Onsager's lower bound for Pm⁶⁺

The promethium ion Pm⁶⁺ has 55 electrons and a fixed nucleus, with H = Σᵢ(−½∇ᵢ² − 61/rᵢ) + W (continuum, nonrelativistic, atomic units), where W sums 1/rᵢⱼ over 1485 pairs. Bound its lowest energy E by replacing W with a one-electron potential.

Bounds are rounded outwards (lower ones down, upper ones up). Gaps and percentages come from the printed numbers.

The Hartree–Fock determinant [Kr] 4d¹⁰ 4f³ 5s² 5p⁴ ⁶K° gives E ≤ −9646. Its repulsion, 3412, is a spherical Hartree energy of 3627 less X = 215 for exchange and self-interaction. Dropping W leaves hydrogenic shells with 2, 8, 18 and 27 electrons, so E ≥ −61²(2/2 + 8/8 + 18/18 + 27/32) ≥ −14303.

Smear each electron into a unit cloud ∝ exp(−|x − xᵢ|²/s²). By Newton's theorem two clouds repel by at most 1/rᵢⱼ, and the 55 clouds minus any screening charge σ have positive Coulomb energy, a square that we drop. If σ is a sum of Gaussians with charges q and radii a,

W ≥ Σᵢu(rᵢ) − D,  u(r) = Σq erf(r/√(a² + s²))/r − 1/(√(2π)s),  D = ΣΣqq′/√(π(a² + a′²)).

The electrons are now independent, so E is at least the sum of the 55 lowest levels of −½∇² − 61/r + u, less D. One Gaussian, with q = 42.6, a = 0.23 and s = 0.072, makes u = 42.6 erf(r/√0.058084)/r − 1/(0.072√(2π)) and D = 42.6²/(0.23√(2π)) ≤ 3147.76. Sturm counts bound the levels from below, per electron: 1s² −1667.51, 2s² −283.30, 2p⁶ −280.00, 3s² −63.67, 3p⁶ −59.04, 3d¹⁰ −48.49, 4s² −26.77, 4p⁶ −24.88, 4d¹⁰ −21.16, 5s² −17.01, 4f⁷ −16.34, so E ≥ −7110.92 − 3147.76 ≥ −10259.

Mean radii run from 0.025 to 1.5, so let each electron take, at each r, the allowed s that makes u largest. Each row refits the parameters (the first four rows start from the later ones), and its gap is measured from −9646.

Gaussians in σ | total charge | allowed widths | E ≥ | gap | gap/X | seconds
1 | 42.6 | 0.072 | −10259 | 613 | 2.85 | 0.7
5 | 55.09 | 0.06 | −10070 | 424 | 1.97 | 0.8
5 | 55 | 0.037, 0.13 | −9929 | 283 | 1.32 | 1
5 | 55 | 0.029, 0.069, 0.19 | −9888 | 242 | 1.13 | 1
1 | 41.6 | all | −10128 | 482 | 2.24 | 0.4
2 | 50.7 | all | −9886 | 240 | 1.12 | 0.6
3 | 53.7 | all | −9856 | 210 | 0.977 | 2
4 | 53.9 | all | −9853 | 207 | 0.963 | 3
5 | 55.2 | all | −9852 | 206 | 0.958 | 3

Of the first row's gap, more Gaussians alone remove 31%, free widths alone 21%, and both 66%.

With the single width 0.06, (q, a) = (5.8, 0.075), (0.69, 0.14), (16.1, 0.17), (21.3, 0.49), (11.2, 1.2) gives D ≤ 3355.68 and, per electron, the lower bounds 1s² −1636.73, 2s² −268.76, 2p⁶ −261.53, 3s² −64.21, 3p⁶ −59.20, 3d¹⁰ −47.77, 4s² −19.85, 4p⁶ −17.83, 4d¹⁰ −13.83, 5s² −10.22, 5p⁶ −9.60, 4f −9.10, so E ≥ −6713.60 − 3355.68 ≥ −10070.

The last row's (q, a) = (1.7, 0.024), (6.1, 0.071), (17, 0.19), (25.6, 0.57), (4.8, 1.5) gives D ≤ 3617.65 (the unrounded sum of self-energies near 48.0, 209, 607, 459, 6.13 and cross terms near 156, 170, 86.1, 6.14, 577, 307, 22.0, 817, 60.9, 86.4). At a few radii, with one term for each Gaussian and the smeared electron's self-energy last, adding the terms as rounded:

r | best s | u(r) | screened charge 61 − ru
0.01 | 0.016 | 64 + 94 + 101 + 51 + 4 − 25 = 289 | 58.1
0.03 | 0.021 | 46 + 88 + 100 + 51 + 4 − 19 = 270 | 52.9
0.1 | 0.042 | 16.9 + 55.7 + 90.5 + 50.0 + 3.6 − 9.5 = 207.2 | 40.3
0.3 | 0.10 | 5.7 + 20.3 + 53.9 + 45.8 + 3.6 − 4.0 = 125.3 | 23.4
1 | 0.33 | 1.70 + 6.10 + 17.00 + 24.79 + 3.09 − 1.21 = 51.47 | 9.5
3 | 1.2 | 0.57 + 2.03 + 5.66 + 8.52 + 1.56 − 0.33 = 18.01 | 7.0

Its lowest levels, beside those of the bare nucleus:

subshell | electrons | −61²/2n² | level ≥ | running sum
1s | 2 | −1861 | −1586.48 | −3172.96
2s | 2 | −465 | −255.22 | −3683.40
2p | 6 | −465 | −243.57 | −5144.82
3s | 2 | −207 | −58.73 | −5262.28
3p | 6 | −207 | −53.38 | −5582.56
3d | 10 | −207 | −43.12 | −6013.76
4s | 2 | −116 | −14.29 | −6042.34
4p | 6 | −116 | −12.18 | −6115.42
4d | 10 | −116 | −8.36 | −6199.02
5s | 2 | −74.4 | −4.37 | −6207.76
5p | 6 | −74.4 | −3.71 | −6230.02
4f | 1 | −116 | −3.67 | −6233.69

So E ≥ −6233.69 − 3617.65 ≥ −9852, and the gap of 206 is 2.1% of the upper bound's size and 6.0% of the repulsion. Compared with the determinant, the lowest filling has 2 more in 5p, with 2 fewer in 4f. Deleting each Gaussian in turn, without refitting, costs 54, 312, 948, 602 and 7.2.

Evaluating each step in the determinant splits the gap (uncertified):

source | first row | last row
smearing | 250 | 89
square: clouds about their spherical mean | 172 | 113
square: that mean minus σ | 161 | 2
the rest: orbital relaxation, mesh and rounding | 30 | 2

The hole energy, u minus the potential of σ, stands in for exchange. Per electron:

orbital | ⟨r⟩ | s there | exchange | hole energy | ratio
1s | 0.025 | 0.020 | −21.2 | −32.2 | 1.5
2s | 0.11 | 0.045 | −8.52 | −14.9 | 1.7
2p | 0.090 | 0.040 | −8.43 | −16.5 | 2.0
3s | 0.28 | 0.094 | −4.08 | −7.41 | 1.8
3p | 0.27 | 0.091 | −3.93 | −7.75 | 2.0
3d | 0.24 | 0.082 | −3.72 | −8.11 | 2.2
4s | 0.62 | 0.20 | −1.96 | −3.60 | 1.8
4p | 0.64 | 0.20 | −1.79 | −3.56 | 2.0
4d | 0.68 | 0.21 | −1.46 | −3.34 | 2.3
4f | 0.80 | 0.25 | −1.18 | −2.74 | 2.3
5s | 1.4 | 0.51 | −0.615 | −1.39 | 2.3
5p | 1.5 | 0.55 | −0.547 | −1.28 | 2.3

Summed over the determinant's electrons, hole energies overshoot exchange by 22, 61, 73, 37 and 4.5 in shells n = 1, 2, 3, 4 and 5. The gap is 57 times the 5p orbital's binding energy, 3.60, far too coarse for ionization energies.